Quantum Max Cut on a 3-regular graph with 10 vertices and 15 edges

On 10 qubits, hᵢⱼ = (1 − SWAPᵢⱼ)/2 projects on a singlet. Bound the top eigenvalue λ of Σ hᵢⱼ over the 15 edges 1–2, 1–4, 1–10, 2–3, 2–8, 3–4, 3–5, 4–5, 5–6, 6–7, 6–9, 7–8, 7–10, 8–9, 9–10.

Bounds are rounded outwards (lower ones down, upper ones up). Percentages come from the printed bounds, and the share of λ that the matching achieves is rounded down.

Any state's score bounds λ from below. A maximum cut, {1,3,6,8,10} | {2,4,5,7,9}, misses 1–10, 4–5, and scores 13/2 as a product state. Singlets on the matching 1–10, 2–3, 4–5, 6–9, 7–8 leave 1/4 on the other edges, and score 5 + 10/4 = 7.5.

From above, a star of d edges has Σh ≤ (d+1)/2, so the positive parts of 2⟨h⟩ − 1 form a fractional matching. Its dual, yᵢ + yⱼ ≥ 1 with y = 1/2 on every vertex, gives λ ≤ (15 + 5)/2 = 10.

Squares of Hermitian operators are nonnegative, and expand by h² = h and {hᵢⱼ, hᵢₖ} = (hᵢⱼ + hᵢₖ − hⱼₖ)/2. Images are under the 4 symmetries generated by (1 2)(3 4)(8 10) and (7 9).
  (7 − 2h₁,₂ − 5h₁,₄ − 3h₁,₁₀)² = 49 − 16h₁,₂ − 32.5h₁,₄ − 22.5h₁,₁₀ − 5h₂,₄ − 3h₂,₁₀ − 7.5h₄,₁₀, weight 9, 2 images
  (3 − 2h₅,₆ − (h₆,₇ + h₆,₉))² = 9 − 6h₅,₆ − 3.5(h₆,₇ + h₆,₉) − (h₅,₇ + h₅,₉) − 0.5h₇,₉, weight 48
  (9 − 3h₆,₇ − 5(h₇,₈ + h₇,₁₀))² = 81 − 30h₆,₇ − 45(h₇,₈ + h₇,₁₀) − 7.5(h₆,₈ + h₆,₁₀) − 12.5h₈,₁₀, weight 4, 2 images
  (7 − 3h₁,₁₀ − 4(h₇,₁₀ + h₉,₁₀))² = 49 − 21h₁,₁₀ − 26(h₇,₁₀ + h₉,₁₀) − 6(h₁,₇ + h₁,₉) − 8h₇,₉, weight 4, 2 images
  (3 − 2(h₃,₄ + h₃,₅ + h₄,₅))² = 9 − 6(h₃,₄ + h₃,₅ + h₄,₅), weight 48
The weighted sum is ≥ 0, with constant 2×9×49 + 48×9 + 2×4×81 + 2×4×49 + 48×9 = 2786. Dropping non-edges, each coefficient of −h should reach 288:
  1–2: 2×9×16 = 288
  1–4, 2–3: 9×32.5 = 292.5
  1–10, 2–8: 9×22.5 + 4×21 = 286.5, short by 1.5 each
  3–4: 48×6 = 288
  3–5, 4–5: 48×6 = 288
  5–6: 48×6 = 288
  6–7, 6–9: 48×3.5 + 4×30 = 288
  7–8, 7–10, 8–9, 9–10: 4×45 + 4×26 = 284, short by 4 each
Since h ≤ 1, λ ≤ (2786 + 19)/288 < 9.7396.

Diagonalization certifies 9.07020 ≤ λ ≤ 9.07021. Measured from the lower end, the stars are 10% off and these squares 7.4%. At level k of a hierarchy, a semidefinite program finds the best sum of squares of degree-k polynomials in Paulis or swaps:
  Pauli level 1 (22 moments): λ ≤ 12.9836, 43% off
  swap level 1 (252 moments): λ ≤ 9.2122, 1.6% off
  Pauli level 2 (252 moments, 0.1 s): λ ≤ 9.1007, 0.34% off
  swap level 1 plus products of two edges (760 moments, 0.8 s): λ ≤ 9.07021, <0.001% off

Uncertified ⟨h⟩ at swap level 1 (in brackets, the top eigenstate), for one edge of each symmetry class: 0.51 (0.53) on 1–2, 0.79 (0.81) on 1–4, 0.55 (0.47) on 1–10, 0.49 (0.52) on 3–4, 0.47 (0.42) on 3–5, 0.75 (0.76) on 5–6, 0.60 (0.58) on 6–7, 0.66 (0.67) on 7–8. The relaxation puts 4.027 on the 10 pairs within {1…5}, where a total spin ≥ 1/2 allows (5 − 1)(5 + 3)/8 = 4. That constraint alone gives 9.2086, closing 3% of the gap.

Total spin 5 scores 0. For each lower total spin S, the top eigenvalue, and its bound from swap level 1 with ⟨hS²⟩ = S(S+1)⟨h⟩ imposed:
  S = 4, irrep [9,1], dimension 10 − 1 = 9: 2.833; bound 2.903
  S = 3, irrep [8,2], dimension 45 − 10 = 35: 5.265; bound 5.527
  S = 2, irrep [7,3], dimension 120 − 45 = 75: 7.046; bound 7.474
  S = 1, irrep [6,4], dimension 210 − 120 = 90: 8.469; bound 8.724
  S = 0, irrep [5,5], dimension 252 − 210 = 42: 9.070; bound 9.185
Only S = 0 has a bound reaching λ.

By the printed squares alone, the matching achieves 7.5/9.7396 ≥ 77.0% of λ.